Frustrating spins 1/2 on a polyhedron of 6 triangles and 2 quadrilaterals

All 7 sites have spin s = 1/2. H = Σ J Sᵢ·Sⱼ over 13 bonds:
J = 4 on 3–6, 6–7
J = 3 on 1–7, 2–3, 3–4, 5–7
J = x on 1–2, 1–6, 2–6, 3–7, 4–5, 4–6, 5–6
As x rises from 0, bound the first point x* at which the ground state's total spin changes.

Bounds are rounded outwards (lower ones down, upper ones up), and the intercepts and slopes of the states' lines are rounded up. Percentages come from the printed bounds.

Write H = A + xB. For x ≤ 0, Lieb–Mattis applies to the sublattices {1,2,4,5,6} and {3,7}, of spins 5×1/2 = 5/2 and 2×1/2 = 1, so S = 3/2. Let E be the lowest energy with S = 3/2, and F that of the other 3 sectors. Certified diagonalization (<0.1 s) gives, at x = 0:
S | multiplets | energy ≥ | slope ⟨B⟩ ≤
1/2 | 14 | −7.446 | −0.103
3/2 | 14 | −8.105 | 1.440
5/2 | 6 | −2.812 | 1.354
7/2 | 1 | 4.999 | 1.751

Split B into solvable pieces, with S(…) summing spins:
  0.5 S(1,2,6)² ≥ 0.5×(1/2)×(3/2) = 0.375; likewise S(4,5,6)²
  S₃·S₇ ≥ −(1/2)×(1/2 + 1) = −0.75
Subtract the squares' s(s+1) terms, 3×0.75 = 2.25. So B ≥ 2×0.375 − 0.75 − 2.25 = −2.25. By Weyl, F ≥ −7.446 − 2.25x while E's state at x = 0 gives E ≤ −8.104 + 1.44x, so x* ≥ 0.658/3.69 ≥ 0.178.

E and F are concave, so they lie above their chords and below their states' lines ⟨A⟩ + x⟨B⟩. The spin holds while one of E's lines is under F's chords, and has changed once one of F's lines is under E's chords. A coarse scan first finds the spin changed at x = 1.5, so start there.
x = 1.5: E ≥ −6.214 with line −7.716 + 1.002x, and F ≥ −7.906 (S = 1/2) with line −7.013 − 0.594x.
  −8.104 + 1.44x minus F's chord is −0.658 at 0 and 1.962 at 1.5, so x* ≥ 1.5×0.658/2.62 ≥ 0.37.
  S = 1/2's line from x = 0, −7.445 − 0.103x, minus E's chord is 0.66 at 0 and −1.3855 at 1.5, so x* ≤ 1.5×0.66/2.0455 ≤ 0.49.
x = 0.4: E ≥ −7.543 with line −8.088 + 1.366x, and F ≥ −7.503 (S = 1/2) with line −7.427 − 0.187x.
  [0, 0.4] is safe: at worst, at 0.4, −7.541 < −7.503.
  −8.088 + 1.366x minus F's chord is −0.0386 at 0.4 and 1.867 at 1.5, so x* ≥ 0.4 + 1.1×0.0386/1.9056 ≥ 0.4222.
  −7.427 − 0.187x minus E's chord is 0.0412 at 0.4 and −1.4935 at 1.5, so x* ≤ 0.4 + 1.1×0.0412/1.5347 ≤ 0.4296.
x = 0.435: E ≥ −7.4953 with line −8.0857 + 1.3576x, and F ≥ −7.5094 (S = 1/2) with line −7.424 − 0.1961x.
  −8.0857 + 1.3576x minus F's chord is −0.03966 at 0.4 and 0.014256 at 0.435, so x* ≥ 0.4 + 0.035×0.03966/0.053916 ≥ 0.4257.
  −7.424 − 0.1961x minus E's chord is 0.04056 at 0.4 and −0.0140035 at 0.435, so x* ≤ 0.4 + 0.035×0.04056/0.0545635 ≤ 0.4261.

So 0.4257 ≤ x* ≤ 0.4261. The width is 0.094% of the lower end, and Weyl's bound reached 42% of that end. To first order in x, S = 1/2 would cross at (−7.446 + 8.105)/(1.44 + 0.103) ≈ 0.427. Classical spins start to cant near 0.354. Further diagonalization finds a ground state with S = 1/2 at x = 0.427, 1.5, 3, 4.5, 6, 9, 15 and 30.